Staging in an intercalation compound, with V₁, V₂, V₃, V₄, W and μ

Each gallery of an infinite layered host is empty or full, n = 0 or 1. The energy is the sum over i of w = V₁nᵢ₋₁nᵢ + V₂nᵢ₋₂nᵢ + V₃nᵢ₋₃nᵢ + V₄nᵢ₋₄nᵢ + Wnᵢ₋₂nᵢ₋₁nᵢ − μnᵢ. Bound the least energy per gallery, E₀, over all sequences, for (V₁, V₂, V₃, V₄, W, μ) = (2, 3, 3, 3, 1, 11), (1, 2, 1, 1, −2, 3) and (7, 7, 6, 7, −4, 22).

A sequence is a walk v → v′ on 16 states, the last four symbols, and w(x) is the cost of appending x. For any function u, u(v′) − u(v) telescopes, so E₀ ≥ min [w + u(v′) − u(v)] over all steps. Any cycle's mean cost is an upper bound, and the best u reaches the minimum mean cycle.

For (2, 3, 3, 3, 1, 11), no step is cheaper than appending 1 to 0000, so E₀ ≥ −11. Let fₖ(v) = min [w + fₖ₋₁(v′)], with f₀ = 0, be the least cost of k steps from v.

v | w(0) | w(1) | f₁ | f₂ | f₃ | f₄ | f₅
0000 | 0 | −11 | −11 | −20 | −25 | −27 | −28
0001 | 0 | −9 | −9 | −14 | −16 | −17 | −20
0010 | 0 | −8 | −8 | −14 | −16 | −19 | −22
0011 | 0 | −5 | −5 | −7 | −8 | −11 | −17
0100 | 0 | −8 | −8 | −14 | −19 | −22 | −25
0101 | 0 | −6 | −6 | −8 | −11 | −14 | −19
0110 | 0 | −5 | −5 | −8 | −11 | −17 | −22
0111 | 0 | −2 | −2 | −2 | −5 | −11 | −17
1000 | 0 | −8 | −8 | −17 | −22 | −25 | −27
1001 | 0 | −6 | −6 | −11 | −14 | −16 | −19
1010 | 0 | −5 | −5 | −11 | −14 | −19 | −22
1011 | 0 | −2 | −2 | −5 | −8 | −11 | −17
1100 | 0 | −5 | −5 | −11 | −17 | −22 | −25
1101 | 0 | −3 | −3 | −5 | −11 | −14 | −19
1110 | 0 | −2 | −2 | −5 | −11 | −17 | −22
1111 | 0 | 1 | 0 | −2 | −5 | −11 | −17

Cutting the walk into free pieces of k steps gives E₀ ≥ min fₖ/k = −11, −10, −25/3, −27/4, −28/5. Karp's algorithm finds the cycle (000111), which gives E₀ ≤ −11/3, leaving gaps of 157%, 136%, 100%, 66%, 41%. Gaps are relative to the full range of the energy per gallery, from the minimum to the maximum mean cycle, 14/3. Take u = min [fₖ + (11/3)k] over k = 0 to 5. Then no excess Δ = w + u(v′) − u(v) + 11/3 is negative:

v | u | Δ(0) | Δ(1)
0000 | −14 | 11/3 | 0
0001 | −20/3 | 11/3 | 0
0010 | −20/3 | 7/3 | 0
0011 | −4/3 | 4/3 | 0
0100 | −8 | 2/3 | 0
0101 | −7/3 | 5/3 | 0
0110 | −11/3 | 0 | 5/3
0111 | 0 | 0 | 5/3
1000 | −11 | 2/3 | 0
1001 | −11/3 | 2/3 | 0
1010 | −13/3 | 0 | 2/3
1011 | 0 | 0 | 5/3
1100 | −22/3 | 0 | 7/3
1101 | −2/3 | 0 | 4/3
1110 | −11/3 | 0 | 14/3
1111 | 0 | 0 | 14/3

Δ vanishes along 0111 → 1110 → 1100 → 1000 → 0001 → 0011 → 0111, which repeats (000111), with spacings 4, 1 and 1, so E₀ = (2V₁ + V₂ + V₄ + W − 3μ)/6 = −11/3. No other cycle ties. A cheapest fault, …(000111) 0000111 (000111)…, pays 2/3 on 1000 → 0000. Now vary V₄ alone. As E₀ is concave, certificates at the crossings and limits (not shown) prove the whole table.

a ground state | E₀ | range
(1) | V₄ − 2 | V₄ ≤ −8
(0111) | (3V₄ − 16)/4 | −8 ≤ V₄ ≤ −8/7
(00111) | (2V₄ − 22)/5 | −8/7 ≤ V₄ ≤ 1
(000111) | (V₄ − 25)/6 | 1 ≤ V₄ ≤ 25/7
(0000111) | −25/7 | V₄ ≥ 25/7

For (1, 2, 1, 1, −2, 3), no step is cheaper than appending 1 to 0000, so E₀ ≥ −3.

v | w(0) | w(1) | f₁ | f₂ | f₃ | f₄ | f₅
0000 | 0 | −3 | −3 | −5 | −7 | −8 | −8
0001 | 0 | −2 | −2 | −4 | −5 | −5 | −5
0010 | 0 | −1 | −1 | −2 | −3 | −5 | −6
0011 | 0 | −2 | −2 | −3 | −3 | −3 | −4
0100 | 0 | −2 | −2 | −3 | −5 | −6 | −7
0101 | 0 | −1 | −1 | −2 | −3 | −3 | −5
0110 | 0 | 0 | 0 | −1 | −2 | −4 | −6
0111 | 0 | −1 | −1 | −1 | −1 | −2 | −4
1000 | 0 | −2 | −2 | −4 | −6 | −7 | −8
1001 | 0 | −1 | −1 | −3 | −4 | −4 | −5
1010 | 0 | 0 | 0 | −2 | −3 | −5 | −6
1011 | 0 | −1 | −1 | −2 | −2 | −2 | −4
1100 | 0 | −1 | −1 | −2 | −4 | −6 | −7
1101 | 0 | 0 | 0 | −1 | −2 | −3 | −5
1110 | 0 | 1 | 0 | −1 | −2 | −4 | −6
1111 | 0 | 0 | 0 | 0 | −1 | −2 | −4

So E₀ ≥ min fₖ/k = −3, −5/2, −7/3, −2, −8/5. Karp's algorithm finds the cycle (000111), which gives E₀ ≤ −1, leaving gaps of 200%, 150%, 133%, 100%, 60%. Gaps are relative to the full range, 1. Take u = min [fₖ + k] over k = 0 to 5. Then no excess Δ = w + u(v′) − u(v) + 1 is negative:

v | u | Δ(0) | Δ(1)
0000 | −4 | 1 | 0
0001 | −2 | 2 | 0
0010 | −1 | 0 | 1
0011 | −1 | 1 | 0
0100 | −2 | 0 | 0
0101 | 0 | 0 | 0
0110 | −1 | 0 | 2
0111 | 0 | 0 | 0
1000 | −3 | 0 | 0
1001 | −1 | 1 | 0
1010 | −1 | 0 | 2
1011 | 0 | 0 | 0
1100 | −2 | 0 | 1
1101 | 0 | 0 | 1
1110 | −1 | 0 | 3
1111 | 0 | 0 | 1

Δ vanishes along 0111 → 1110 → 1100 → 1000 → 0001 → 0011 → 0111, which repeats (000111), with spacings 4, 1 and 1, so E₀ = (2V₁ + V₂ + V₄ + W − 3μ)/6 = −1. Other cycles, such as (0000111) and (0001111), have no excess either. In all, 10 steps on 8 states lie on such cycles. The largest eigenvalue of their adjacency matrix is the root 1.2207 of x⁴ − x − 1, whose logarithm, 0.199, is the residual entropy per gallery. Now vary μ alone.

a ground state | E₀ | range
(0) | 0 | μ ≤ 0
(00001) | −μ/5 | 0 ≤ μ ≤ 5/4
(0000111) | (2 − 3μ)/7 | 5/4 ≤ μ ≤ 3
(0001111) | (5 − 4μ)/7 | 3 ≤ μ ≤ 19/4
(001111) | (7 − 4μ)/6 | 19/4 ≤ μ ≤ 11/2
(1) | 3 − μ | μ ≥ 11/2

For (7, 7, 6, 7, −4, 22), no step is cheaper than appending 1 to 0000, so E₀ ≥ −22.

v | w(0) | w(1) | f₁ | f₂ | f₃ | f₄ | f₅
0000 | 0 | −22 | −22 | −37 | −49 | −55 | −55
0001 | 0 | −15 | −15 | −27 | −33 | −33 | −36
0010 | 0 | −15 | −15 | −24 | −29 | −36 | −42
0011 | 0 | −12 | −12 | −18 | −18 | −21 | −30
0100 | 0 | −16 | −16 | −24 | −36 | −42 | −49
0101 | 0 | −9 | −9 | −14 | −20 | −24 | −36
0110 | 0 | −9 | −9 | −11 | −17 | −30 | −42
0111 | 0 | −6 | −6 | −6 | −9 | −17 | −30
1000 | 0 | −15 | −15 | −30 | −42 | −49 | −55
1001 | 0 | −8 | −8 | −20 | −26 | −29 | −36
1010 | 0 | −8 | −8 | −17 | −24 | −36 | −42
1011 | 0 | −5 | −5 | −11 | −11 | −17 | −30
1100 | 0 | −9 | −9 | −17 | −30 | −42 | −49
1101 | 0 | −2 | −2 | −8 | −17 | −24 | −36
1110 | 0 | −2 | −2 | −9 | −17 | −30 | −42
1111 | 0 | 1 | 0 | −2 | −9 | −17 | −30

So E₀ ≥ min fₖ/k = −22, −37/2, −49/3, −55/4, −11. Karp's algorithm finds the cycle (000111), which gives E₀ ≤ −7, leaving gaps of 188%, 144%, 117%, 84%, 50%. Gaps are relative to the full range, 8. Take u = min [fₖ + 7k] over k = 0 to 5. Then no excess Δ = w + u(v′) − u(v) + 7 is negative:

v | u | Δ(0) | Δ(1)
0000 | −28 | 7 | 0
0001 | −13 | 10 | 0
0010 | −10 | 2 | 0
0011 | −5 | 5 | 0
0100 | −15 | 1 | 0
0101 | −2 | 1 | 0
0110 | −7 | 0 | 4
0111 | 0 | 0 | 1
1000 | −21 | 0 | 0
1001 | −6 | 3 | 0
1010 | −8 | 0 | 5
1011 | 0 | 0 | 2
1100 | −14 | 0 | 6
1101 | −1 | 0 | 6
1110 | −7 | 0 | 11
1111 | 0 | 0 | 8

Δ vanishes along 0111 → 1110 → 1100 → 1000 → 0001 → 0011 → 0111, which repeats (000111), with spacings 4, 1 and 1, so E₀ = (2V₁ + V₂ + V₄ + W − 3μ)/6 = −7. Other cycles, such as (0000111), have no excess either. In all, 8 steps on 7 states lie on such cycles. The largest eigenvalue of their adjacency matrix is the root 1.1128 of x⁷ − x − 1, whose logarithm, 0.107, is the residual entropy per gallery. Now vary V₂ alone.

a ground state | E₀ | range
(1) | V₂ − 6 | V₂ ≤ −16/3
(0101111) | (4V₂ − 58)/7 | −16/3 ≤ V₂ ≤ −2
(0001111) | (2V₂ − 62)/7 | −2 ≤ V₂ ≤ 29/5
(000111) | (V₂ − 49)/6 | 29/5 ≤ V₂ ≤ 7
(0000111) | (V₂ − 56)/7 | 7 ≤ V₂ ≤ 77/6
(000011) | −37/6 | V₂ ≥ 77/6